The order of the low levels of NeB¹³⁺ at R = 0.4 bohr

Two electrons move in the continuum around fixed nuclei: Ne and B are a distance R apart, where R = 0.4. In atomic units Ĥ = h₁ + h₂ + 1/r₁₂, with h = −∇²/2 − 10/r_Ne − 5/r_B. Energies omit the nuclear repulsion, 50/0.4 = 125. The point group is C∞v, of whose rotations about the z axis only multiples of 45° are used to sort the states. Levels are numbered 1¹Σ⁺, 2¹Σ⁺, … in each sector. How much of their order can be proved?

Bounds are rounded outwards (lower ones down, upper ones up). Gaps come from the printed numbers.

The states of h below −5.5 are counted by the eigenvalues above 1 of its Birman–Schwinger kernel. Expanding that in 1300 Sturmians, with a bound on the rest, shows that eigenvalue number 31 is at most 0.949, so there are only 30: 10×σ + 6×π + 3×δ + φ. Gaussian orbitals |i⟩ approximate those, and 2×σ + 2×π more allow for correlation. Bounds on their residuals prove h ≥ Σ eᵢ|i⟩⟨i| − 5.5(1 − P), where P projects on all 36. These are the main ones used below, with their radius about the centre of charge, their mean inverse distance from each kind of centre (which shows where they sit) and their e:

orbital | √⟨r²⟩ | ⟨1/r_Ne⟩ | ⟨1/r_B⟩ | e
1σ | 0.211 | 9.87 | 2.66 | −62.815
2σ | 0.356 | 3.14 | 5.78 | −33.634
1π | 0.460 | 2.82 | 2.23 | −22.492
3σ | 0.609 | 2.73 | 1.55 | −19.679
4σ | 0.64 | 2.12 | 2.29 | −14.283
5σ | 0.86 | 1.51 | 1.95 | −13.417
2π | 0.74 | 1.69 | 1.77 | −12.816
1δ | 0.82 | 1.48 | 1.39 | −11.583
3π | 1.0 | 1.38 | 1.19 | −10.781
6σ | 1.2 | 1.32 | 0.92 | −9.721

Without repulsion a configuration has its bare energy, the sum of its e. A state with an electron outside P is only known to lie above −62.815 − 5.5 = −68.315, a ceiling on every bound from these orbitals. Bazley's projection restores part of the repulsion: by Cauchy–Schwarz, 1/r₁₂ is at least the operator that is (Q r₁₂ Q)⁻¹ on a set Q of configurations and 0 elsewhere, so that replacement lowers every level. Here Q holds all 1296 products, and the true Ĥ in the same space gives upper bounds (20 s). Each gap is relative to the level's distance below the one-electron ion at −62.805.

level | leading configuration (uncertified) | its bare energy | lower | upper | gap
1¹Σ⁺ | (1σ)² over 99% | −62.815 − 62.815 = −125.630 | −120.274 | −119.598 | 1.2%
1³Σ⁺ | 1σ 2σ over 99% | −62.815 − 33.634 = −96.449 | −94.058 | −93.947 | 0.36%
2¹Σ⁺ | 1σ 2σ over 99% | −62.815 − 33.634 = −96.449 | −93.598 | −93.255 | 1.1%
1³Π | 1σ 1π over 99% | −62.815 − 22.492 = −85.307 | −82.916 | −82.836 | 0.40%
1¹Π | 1σ 1π 99% | −62.815 − 22.492 = −85.307 | −82.640 | −82.452 | 0.96%
2³Σ⁺ | 1σ 3σ over 99% | −62.815 − 19.679 = −82.494 | −80.439 | −80.378 | 0.35%
3¹Σ⁺ | 1σ 3σ 98% | −62.815 − 19.679 = −82.494 | −80.151 | −79.977 | 1.0%
3³Σ⁺ | 1σ 4σ 94% | −62.815 − 14.283 = −77.098 | −75.321 | −75.216 | 0.85%
4¹Σ⁺ | 1σ 4σ 98% | −62.815 − 14.283 = −77.098 | −75.210 | −75.024 | 1.5%
4³Σ⁺ | 1σ 5σ 94% | −62.815 − 13.417 = −76.232 | −74.958 | −74.836 | 1.0%
5¹Σ⁺ | 1σ 5σ 99% | −62.815 − 13.417 = −76.232 | −74.924 | −74.747 | 1.5%
2³Π | 1σ 2π 99% | −62.815 − 12.816 = −75.631 | −74.082 | −74.010 | 0.64%
2¹Π | 1σ 2π 98% | −62.815 − 12.816 = −75.631 | −74.043 | −73.951 | 0.83%
1³Δ | 1σ 1δ 99% | −62.815 − 11.583 = −74.398 | −73.067 | −72.941 | 1.2%
1¹Δ | 1σ 1δ 99% | −62.815 − 11.583 = −74.398 | −73.065 | −72.929 | 1.3%
3³Π | 1σ 3π 99% | −62.815 − 10.781 = −73.596 | −72.363 | −72.313 | 0.53%
3¹Π | 1σ 3π 98% | −62.815 − 10.781 = −73.596 | −72.298 | −72.212 | 0.91%
5³Σ⁺ | 1σ 6σ 98% | −62.815 − 9.721 = −72.536 | −71.450 | −71.394 | 0.65%

The same calculation puts every other level at −71.368 or above, so exactly 5·1 + 4·2 + 5·3 + 4·6 = 52 states lie lower, counting each level's spin and spatial degeneracy. The proved order is 1¹Σ⁺ < 1³Σ⁺ < 2¹Σ⁺ < 1³Π < 1¹Π < 2³Σ⁺ < 3¹Σ⁺ < 3³Σ⁺ < 4¹Σ⁺ < {4³Σ⁺, 5¹Σ⁺} < {2³Π, 2¹Π} < {1³Δ, 1¹Δ} < 3³Π < 3¹Π < 5³Σ⁺, with overlapping enclosures in braces.

Separate Temple–Lehmann bounds with correlated Gaussians narrow 1¹Σ⁺ to [−119.618109, −119.617943], 1³Σ⁺ to [−93.953342, −93.953071] and 1³Π to [−82.84436, −82.84266].

Where one configuration makes up at least half of both a triplet and a singlet of the same symmetry, the best of these enclosures test Hund's rule. The means are those of the pure configuration in each spin:

configuration | levels | ⟨r₁₂⟩ | ⟨1/r₁₂⟩ | singlet − triplet | lower level
1σ 2σ | 1³Σ⁺, 2¹Σ⁺ | 0.456, 0.415 | 2.51, 3.22 | [0.355071, 0.698342] | triplet
1σ 1π | 1³Π, 1¹Π | 0.475, 0.442 | 2.51, 2.96 | [0.20266, 0.39236] | triplet
1σ 3σ | 2³Σ⁺, 3¹Σ⁺ | 0.553, 0.539 | 2.14, 2.60 | [0.227, 0.462] | triplet
1σ 4σ | 3³Σ⁺, 4¹Σ⁺ | 0.639, 0.631 | 1.93, 2.14 | [0.006, 0.297] | triplet
1σ 5σ | 4³Σ⁺, 5¹Σ⁺ | 0.869, 0.867 | 1.38, 1.48 | [−0.088, 0.211] | undecided
1σ 2π | 2³Π, 2¹Π | 0.730, 0.727 | 1.64, 1.71 | [−0.033, 0.131] | undecided
1σ 1δ | 1³Δ, 1¹Δ | 0.790, 0.790 | 1.47, 1.49 | [−0.124, 0.138] | undecided
1σ 3π | 3³Π, 3¹Π | 0.976, 0.971 | 1.29, 1.40 | [0.015, 0.151] | triplet